Raising a 2-RDM bound without knowing the answer: 6 electrons in 6 orbitals of oxazole with its C2–H7 bond stretched to 1.20 Å

Oxazole (C₃H₃NO, SMILES c1cocn1, with its heavy atoms numbered from the left), with its C2–H7 bond stretched from 1.07 to 1.20 Å. Bond lengths in Å: C1–C2 1.36; C4–N 1.29. We keep 6 electrons in 6 atom-centred combinations of RHF/6-31G orbitals, and freeze the other 30. They are 1 = sp(C2→H7), 2 = s(H7), 3 = p(C4), 4 = p(N), 5 = p(C1), 6 = p(C2).

H = Σ h_pq E_pq + ½ Σ (pq|rs)(E_pq E_rs − δ_qr E_ps), where E_pq = a_p†a_q + b_p†b_q, and a and b annihilate up and down electrons. Our bounds are for this finite model, defined by these rounded integrals, with h_pq = h_qp, (pq|rs) = (qp|rs) = (rs|pq) and all others zero. All energies are in millihartree.
h11 = −2316, h22 = −1758, h33 = −1541, h44 = −1773, h55 = −1819, h66 = −2080, h12 = −347, h34 = −152, h35 = −20, h36 = 38, h45 = −129, h46 = −17, h56 = −131
(11|11) = 812, (11|22) = 476, (11|33) = 218, (11|44) = 206, (11|55) = 302, (11|66) = 609, (22|22) = 792, (22|33) = 160, (22|44) = 152, (22|55) = 209, (22|66) = 356, (33|33) = 600, (33|44) = 343, (33|55) = 231, (33|66) = 241, (44|44) = 730, (44|55) = 331, (44|66) = 224, (55|55) = 614, (55|66) = 324, (66|66) = 606
(12|12) = 12, (15|15) = 2, (16|16) = 73, (26|26) = 4, (34|34) = 5, (35|35) = 1, (36|36) = 3, (45|45) = 4, (46|46) = 1, (56|56) = 5
(11|12) = −4, (11|34) = −5, (11|35) = −2, (11|36) = −1, (11|45) = −2, (11|46) = 4, (11|56) = −14, (22|12) = 11, (22|34) = −3, (22|35) = −1, (22|36) = −1, (22|45) = −1, (22|46) = 1, (22|56) = −4, (33|12) = −4, (33|34) = −6, (33|35) = 2, (33|36) = 2, (33|45) = 1, (33|46) = −1, (33|56) = −5, (44|12) = −5, (44|34) = −6, (44|35) = 7, (44|45) = −14, (44|46) = 10, (44|56) = −3, (55|12) = −5, (55|35) = 6, (55|45) = −10, (55|46) = 4, (55|56) = −4, (66|12) = −13, (66|34) = −5, (66|35) = −2, (66|36) = 1, (66|45) = −1, (66|46) = 4, (66|56) = −8
(12|56) = 1, (13|16) = −2, (14|16) = 1, (15|16) = −6, (16|23) = −1, (16|25) = 1, (16|26) = 3, (34|35) = 1, (34|36) = −1, (34|45) = 1, (34|56) = 1, (35|36) = −1, (35|46) = 1, (35|56) = 1, (36|45) = 1, (36|46) = −1, (36|56) = −1, (45|46) = −1

We want a good lower bound on the energy E of the lowest singlet, and will compare with a trial state only at the end. The variational 2-RDM (two-electron reduced density matrix) lower bound, or bootstrap, is a semidefinite program. Its unknowns are the one- and two-body moments (expectation values), and it minimizes ⟨H⟩ under conditions that the true state meets. The moments that it finds, the minimizer, need not be those of any state. They can be taken real, and averaged over spin rotations and the changes of orbitals' signs that leave H unchanged. We start with the sum rules ⟨N⟩ = 6, ⟨E_pq N⟩ = 6⟨E_pq⟩ and ⟨S²⟩ = 0, and with ⟨O†O⟩ ≥ 0 for every O that removes two electrons (the P condition), adds two (Q) or moves one (G). At each step we try further conditions, going on to larger ones, up to a limit, if none gains much. We shortlist them by their results, and from that list keep the cheapest that gains at least three quarters as much as the best.

For orbital 1, say, α1 = a1†a1, β1 = b1†b1, α1′ = 1 − α1, n1 = E11, m1 = 2 − n1, q1 = n1 − 1, S1 is its spin, and s1 projects on single occupation. Numbers are computed in floating point unless they are called proved. Proved bounds are rounded outwards. Unproved energies and gains can be off by 1 in their last digit, as we round them so that they add up. Working uses the printed numbers, an expectation value given without working uses the unrounded moments, and a 0 may be a small number rounded.

Step 1. P, Q and G give −8043.113. We show a few of the moments, rounded, in units of 10⁻⁴.
moment | meaning | minimizer
q1 | excess electrons in sp(C2→H7) | 1416
q2 | excess electrons in s(H7) | −1415
q3 | excess electrons in p(C4) | −1127
q1q2 | excess electrons in sp(C2→H7) times excess electrons in s(H7) | −4043
q3q4 | excess electrons in p(C4) times excess electrons in p(N) | −2675
q5q6 | excess electrons in p(C1) times excess electrons in p(C2) | −2581
S1·S2 | spin correlation of sp(C2→H7) and s(H7) | −4463
S5·S6 | spin correlation of p(C1) and p(C2) | −4299
S3·S4 | spin correlation of p(C4) and p(N) | −4230
E21 | an electron from sp(C2→H7) to s(H7) | 9620
E21E65 | electrons from sp(C2→H7) to s(H7) and from p(C1) to p(C2) | 8595
E43E65 | electrons from p(C4) to p(N) and from p(C1) to p(C2) | 8594

Erdahl's T1 condition is ⟨O†O + OO†⟩ ≥ 0 for any sum O of products of three annihilators. The three-body terms cancel. The negative eigenvalues of the whole T1 matrix, over spin orbitals, add up to −2042 in those units, with most weight on products of the orbitals 456 (5%), 234 (5%), 345 (5%) and 134 (4%).

To find the numbered tests, we scan thousands of simple inequalities at the minimizer, and pick a few that it breaks, favouring short ones with a large estimated gain.

(1) An odd number of electrons in sp(C2→H7), s(H7) and p(C4) leaves a net spin. With Y = q1 + q2 + q3 and T = S1 + S2 + S3, Y + 2Tz is odd, so its square is at least 1, and averaging over rotations gives 3Y² + 4T² ≥ 3.
⟨Y²⟩ = ⟨3 − s1 − s2 − s3 + 2 q1q2 + 2 q1q3 + 2 q2q3⟩ = 30000 − 5954 − 5958 − 6692 + 2(−4043) + 2(−62) + 2(57) = 3300
⟨T²⟩ = ⟨¾ s1 + ¾ s2 + ¾ s3 + 2 S1·S2 + 2 S1·S3 + 2 S2·S3⟩ = ¾(5954) + ¾(5958) + ¾(6692) + 2(−4463) + 2(−81) + 2(65) = 4995
⟨3Y² + 4T² − 3⟩ = 3(3300) + 4(4995) − 30000 = −120, which is impossible.

T2 is like T1, but for products of a creator followed by two annihilators.
(2) This tests the spins and occupations of sp(C2→H7), s(H7) and p(C2) with the T2 operators u = b2†a1a2, v = b1†a1a2 and w = b6†a1a6, writing (u,v) for ⟨u†v + vu†⟩.
(u,u) = ⟨α1α2β2′ + α1′α2′β2⟩ = ⟨½ s2 + ⅔ S1·S2⟩ = ½(5958) + ⅔(−4463) ≈ 3.7
(v,v) = ⟨α1β1′α2 + α1′β1α2′⟩ = ⟨½ s1 + ⅔ S1·S2⟩ = ½(5954) + ⅔(−4463) ≈ 1.7
(w,w) = ⟨α1α6β6′ + α1′α6′β6⟩ = ⟨½ s6 + ⅔ S1·S6⟩ = ½(6799) + ⅔(304) ≈ 3602
(u,v) = ⟨b2†b1 − b2†b1α1 − b2†b1α2⟩ = ⟨−½ E21n2 + ½ E21m1⟩ = −½(3938) + ½(3934) = −2
(u,w) = ⟨−a2†b6†b2a6⟩ = ⟨⅔ S2·S6⟩ = ⅔(−318) = −212
(v,w) = ⟨−a2†b6†b1a6⟩ = ⟨−⅙ E21 − ⅙ E21q6 − ⅓ E61E26⟩ = −⅙(9620) − ⅙(−158) − ⅓(−4643) ≈ −29.3
For O = 17u + 6v + w, (O,O) = 289(3.7) + 36(1.7) + 3602 + 204(−2) + 34(−212) + 12(−29.3) ≈ −3235, which is impossible.

Braces limit O to some orbitals. Three sets in braces give the orbitals for each of O's three factors. Doublet or quartet limits O to that spin. We can ask that a few orbitals have a positive reduced density matrix, with only the electron numbers and spins that the other orbitals can complete. Its higher moments are new unknowns, shared with any other condition on those orbitals.
A condition's cost is its number of Lagrange multipliers: one for an equation or inequality, and r(r + 1)/2 for each spin block with r rows, which makes 2034 for P, Q and G. Its least eigenvalue is that of its matrix at the current minimizer, in the moments' units, with a row for each distinct product of operators. Its gain is the rise in the bound when we add it and solve again. A density matrix has a row for each allowed state. Higher moments are chosen to make the least eigenvalue as large as possible, even where kept conditions share them.
To search for good orbitals for a type of condition, we estimate the gains of many choices, solve with up to three of the most promising, and list the best. Other candidates may just take the orbitals of a numbered test. In all we solve with 14 conditions, and list 7.
condition | cost | least eigenvalue | gain
(1) alone | 1 | – | 0.056
(1) for every choice of orbitals | 20 | – | 0.143
doublet T1 on {3,4}{3,4}{4,5} | 21 | −8.3 | 0.236
T1 on {1,2,6} | 37 | −12 | 0.786
T1 on {4,5}{5,6}{3,4,5} | 101 | −58 | 1.526
density matrix of {1,2,6} | 105 | −2.2 | 1.602
density matrix of {3,4,5} | 105 | −4.3 | 2.278
We keep the density matrix of {3,4,5}, and the bound rises to −8040.835.

Step 2. From here on we mostly pick moments that have changed a lot, or that a test below depends on.
moment | meaning | last minimizer | minimizer
s5 | p(C1) singly occupied | 6650 | 6555
q1q6 | excess electrons in sp(C2→H7) times excess electrons in p(C2) | −347 | −329
S2·S6 | spin correlation of s(H7) and p(C2) | −318 | −307
S3·S5 | spin correlation of p(C4) and p(C1) | 458 | 491
E65 | an electron from p(C1) to p(C2) | 8334 | 8370

The negative eigenvalues of T1 add up to −1861, led by 134 (5%), 144 (5%), 126 (4%) and 234 (4%). Those of T2 add up to −9520, led by 3†14 (3%), 4†23 (3%), 4†13 (3%) and 3†24 (3%).

(3) This tests the amplitude for moving a pair from sp(C2→H7) to p(C2) with the T2 operators u = a6†a1a2, v = b1†a2b6 and w = b6†a1b2.
(u,u) = ⟨α1α2α6′ + α1′α2′α6⟩ = ⟨¼ + ¼ q1q2 − ¼ q1q6 − ¼ q2q6 + ⅓ S1·S2 − ⅓ S1·S6 − ⅓ S2·S6⟩ = 2
(v,v) = ⟨β1′α2β6 + β1α2′β6′⟩ = ⟨¼ − ¼ q1q2 − ¼ q1q6 + ¼ q2q6 + ⅓ S1·S2 − ⅓ S1·S6 − ⅓ S2·S6⟩ = 2185
(w,w) = ⟨α1β2β6′ + α1′β2′β6⟩ = ⟨¼ + ¼ q1q2 − ¼ q1q6 − ¼ q2q6 − ⅓ S1·S2 + ⅓ S1·S6 − ⅓ S2·S6⟩ = 3184
(u,v) = ⟨−a6†b6†b1a1⟩ = ⟨−½ E61²⟩ = 62
(u,w) = ⟨a2†b6†b2a6⟩ = ⟨−⅔ S2·S6⟩ = 205
(v,w) = 0
For O = 20u − v − w, (O,O) = 400(2) + 2185 + 3184 − 40(62) − 40(205) + 2(0) = −4511, which is impossible.

We solve with 13 conditions, and list 6.
condition | cost | least eigenvalue | gain
T2 on {1,6}†{2}{1,6} | 46 | −20 | 0.657
T2 on {3,5,6}†{2}{1,2} | 51 | −34 | 1.119
doublet T1 on {1,2}{1,2}{2,3,5,6} | 105 | −34 | 1.346
density matrix of {1,2,6} | 105 | −3.0 | 1.488
T1 on {1,2}{1,5}{1,3,6} | 199 | −32 | 1.374
density matrices of {1,2,5} and {1,2,6} | 210 | −3.0 | 1.591
We keep the density matrix of {1,2,6}, and the bound rises to −8039.347.

Step 3.
moment | meaning | last minimizer | minimizer
q1q2 | excess electrons in sp(C2→H7) times excess electrons in s(H7) | −4039 | −4068
S1·S4 | spin correlation of sp(C2→H7) and p(N) | −31 | 1
S1·S5 | spin correlation of sp(C2→H7) and p(C1) | −212 | −187
S2·S4 | spin correlation of s(H7) and p(N) | 30 | −16
E65 | an electron from p(C1) to p(C2) | 8370 | 8404

The negative eigenvalues of T1 add up to −1655, led by 134 (7%), 256 (6%), 126 (5%) and 456 (5%). Those of T2 add up to −8028, led by 3†14 (3%), 4†23 (3%), 4†13 (3%) and 3†24 (2%).

(4) This tests the amplitude for moving two electrons from sp(C2→H7) and p(C1) to s(H7) and p(C2) with the T2 operators u = a5†a1a2, v = b5†a1b2, w = b6†a1b1 and x = b4†a2b2.
(u,u) = ⟨α1α2α5′ + α1′α2′α5⟩ = ⟨¼ + ¼ q1q2 − ¼ q1q5 − ¼ q2q5 + ⅓ S1·S2 − ⅓ S1·S5 − ⅓ S2·S5⟩ = 2
(v,v) = ⟨α1β2β5′ + α1′β2′β5⟩ = ⟨¼ + ¼ q1q2 − ¼ q1q5 − ¼ q2q5 − ⅓ S1·S2 + ⅓ S1·S5 − ⅓ S2·S5⟩ = 2825
(w,w) = ⟨α1β1β6′ + α1′β1′β6⟩ = ⟨½ − ½ s1 − ½ q1q6⟩ = 2202
(x,x) = ⟨α2β2β4′ + α2′β2′β4⟩ = ⟨½ − ½ s2 − ½ q2q4⟩ = 2129
(u,v) = ⟨a2†b5†b2a5⟩ = ⟨−⅔ S2·S5⟩ = −136
(u,w) = ⟨a2†b6†b1a5⟩ = ⟨⅙ E21E65 + ⅓ E61E25⟩ = 88
(u,x) = ⟨−a5†b2†b4a1⟩ = ⟨−⅙ E21E54 − ⅓ E51E24⟩ = −22
(v,w) = ⟨−b2†b6†b5b1⟩ = ⟨−⅙ E21E65 + ⅙ E61E25⟩ = −2108
(v,x) = ⟨−a2†b5†b4a1⟩ = ⟨−⅓ E21E54 − ⅙ E51E24⟩ = −1061
(w,x) = 0
For O = 20u + 4v + 3w + 2x, (O,O) = 400(2) + 16(2825) + 9(2202) + 4(2129) + 160(−136) + 120(88) + 80(−22) + 24(−2108) + 16(−1061) + 12(0) = −6194, which is impossible.

T2′ extends T2 by letting each of its two squares add its own single annihilators, on any of the same orbitals, to O.
We solve with 33 conditions, and list 12. From a long list like this one we also drop some at random, but never the best of all.
condition | cost | least eigenvalue | gain
(4) with any coefficients | 10 | −14 | 0.057
T2 on {4,5,6}†{1,2}{1,2} | 84 | −30 | 0.168
T1 on {4,6}{3,4,5}{3,5,6} | 181 | −37 | 0.725
density matrices of {1,2,5} and {1,2,6} | 210 | −2.0 | 0.103
T2 on {1,2,3,4,5}†{2}{1,6} | 265 | −24 | 0.321
density matrices of {1,2,5}, {3,5,6} and {4,5,6} | 315 | −3.4 | 0.713
T1 on {1,3,4,5,6} | 875 | −45 | 0.856
doublet T1 on {2,3,5}{3,5,6}{1,3,4,6} | 990 | −55 | 0.804
T2′ on {3,4,5}†{3,5}{3,4,5,6} | 1110 | −34 | 0.615
density matrices of {2,4,5,6} and {3,4,5,6} | 1720 | −1.5 | 1.319
doublet T1 | 2485 | −100 | 1.139
all of T1 | 2695 | −100 | 1.141
The last addition has cut the gain of the density matrices of {1,2,5} and {1,2,6} from 1.591 to 0.103. We keep the density matrices of {2,4,5,6} and {3,4,5,6}, and the bound rises to −8038.028.

Step 4.
moment | meaning | last minimizer | minimizer
S1·S4 | spin correlation of sp(C2→H7) and p(N) | 1 | 40
S1·S6 | spin correlation of sp(C2→H7) and p(C2) | 248 | 217
S2·S4 | spin correlation of s(H7) and p(N) | −16 | −39
E21 | an electron from sp(C2→H7) to s(H7) | 9626 | 9641
E32E62 | electrons from s(H7) to p(C4) and from s(H7) to p(C2) | 28 | −40

The negative eigenvalues of T1 add up to −1029, led by 134 (7%), 133 (6%), 233 (6%) and 234 (5%). Those of T2 add up to −4847, led by 3†24 (4%), 4†13 (4%), 3†14 (4%) and 4†23 (3%).

(5) This tests the amplitude for moving a pair from sp(C2→H7) to s(H7) with the T2 operators u = b6†a1a2, v = b1†a2a3, w = b2†a1a3 and x = b2†a2a3.
(u,u) = ⟨α1α2β6′ + α1′α2′β6⟩ = ⟨¼ + ¼ q1q2 − ¼ q1q6 − ¼ q2q6 + ⅓ S1·S2 + ⅓ S1·S6 + ⅓ S2·S6⟩ = 3
(v,v) = ⟨β1′α2α3 + β1α2′α3′⟩ = ⟨¼ − ¼ q1q2 − ¼ q1q3 + ¼ q2q3 + ⅓ S1·S2 + ⅓ S1·S3 + ⅓ S2·S3⟩ = 2085
(w,w) = ⟨α1β2′α3 + α1′β2α3′⟩ = ⟨¼ − ¼ q1q2 + ¼ q1q3 − ¼ q2q3 + ⅓ S1·S2 + ⅓ S1·S3 + ⅓ S2·S3⟩ = 2003
(x,x) = ⟨α2β2′α3 + α2′β2α3′⟩ = ⟨½ s2 + ⅔ S2·S3⟩ = 3014
(u,v) = ⟨a3†b6†b1a1⟩ = ⟨½ E31E61⟩ = 15
(u,w) = ⟨−a3†b6†b2a2⟩ = ⟨−½ E32E62⟩ = 20
(u,x) = ⟨a3†b6†b2a1⟩ = ⟨⅓ E31E62 + ⅙ E61E32⟩ = −36
(v,w) = ⟨−a2†b2†b1a1⟩ = ⟨−½ E21²⟩ = −1899
(v,x) = ⟨b2†b1 − b2†b1α2 − b2†b1α3⟩ = ⟨⅙ E21 − ½ E21n2 − ⅓ E21q3 − ⅙ E31E23⟩ = 725
(w,x) = ⟨−a2†a1β2 + a2†a1α3⟩ = ⟨⅙ E21 − ½ E21n2 + ⅙ E21q3 − ⅙ E31E23⟩ = 144
For O = 6u − 3v − 3w + x, (O,O) = 36(3) + 9(2085) + 9(2003) + 3014 − 36(15) − 36(20) + 12(−36) + 18(−1899) − 6(725) − 6(144) = −1174, which is impossible.

We solve with 12 conditions, and list 10.
condition | cost | least eigenvalue | gain
(5) with any coefficients | 10 | −22 | 0.017
density matrices of {1,2,3}, {1,2,4}, {1,2,5} and {1,3,4} | 420 | −0.17 | 0.012
density matrix of {1,2,3,6} | 860 | −1.0 | 0.119
all of T1 | 2695 | −89 | 0.094
quartet T2 on {1,2,3,4,6}†{1,3,4,5,6}{2,3,4,5,6} | 2850 | −86 | 0.098
T2 on {1,2,3,4,6}†{1,2,3}{1,2,3,4} | 3315 | −80 | 0.049
T2 on {1,2,3,4,6}†{1,2,3,4}{2,3,4,6} | 7945 | −121 | 0.066
T2′ on {1,2,3,4,5,6}†{1,2}{1,2,3,4,5,6} | 10263 | −133 | 0.134
T2′ on {1,2,3,4,6} | 10455 | −212 | 0.145
all of T2 | 27531 | −159 | 0.195
We keep all of T2, and the bound rises to −8037.833.

We stop here, as the conditions' gains have become small next to their total so far.

How much is still missing? The bound has risen by 5.280, while the sum of T2's negative eigenvalues, in units of 10⁻⁴, has gone from −10654 to 0. But that sum can't see what T2 itself misses, so a small one doesn't mean a small gap. To know, we need an upper bound.
A configuration lists the number of electrons in each orbital. The upper bound comes from a trial state, here the lowest singlet eigenvector, at −8037.808. Its main configurations, with their weights rounded down, are 111111 24.4%, 201111 11.1%, 110211 7.4%, 111120 5.7%, 021111 5.5%, 111102 4.5%. So the gap was 5.305 and is now 0.025, with over 99% of it closed.

These four additions cost 29461. Leaving out each addition in turn would lose 0.000, 0.007, 0.026 and 0.195. So the density matrix of {3,4,5} could now be dropped. For comparison, P, Q and G would leave 0.595 with all of T1 at a cost of 2695, or 0.060 with all of T2′ at a cost of 30201.

For the conditions that we kept, the Lagrange multipliers write H as a constant plus terms with nonnegative expectation values (a sum-of-squares certificate, too long to print). Rounding them and the trial state, checking in exact arithmetic and rounding the result outwards proves −8037.834 ≤ E ≤ −8037.808.
Evaluating the certificate in the trial state shows where the remaining gap is, rounded so as to add up: 0.012 in G, 0.004 in the density matrix of {1,2,6}, 0.001 in the density matrices of {2,4,5,6} and {3,4,5,6} and 0.008 in all of T2. The other conditions have under 0.001 each.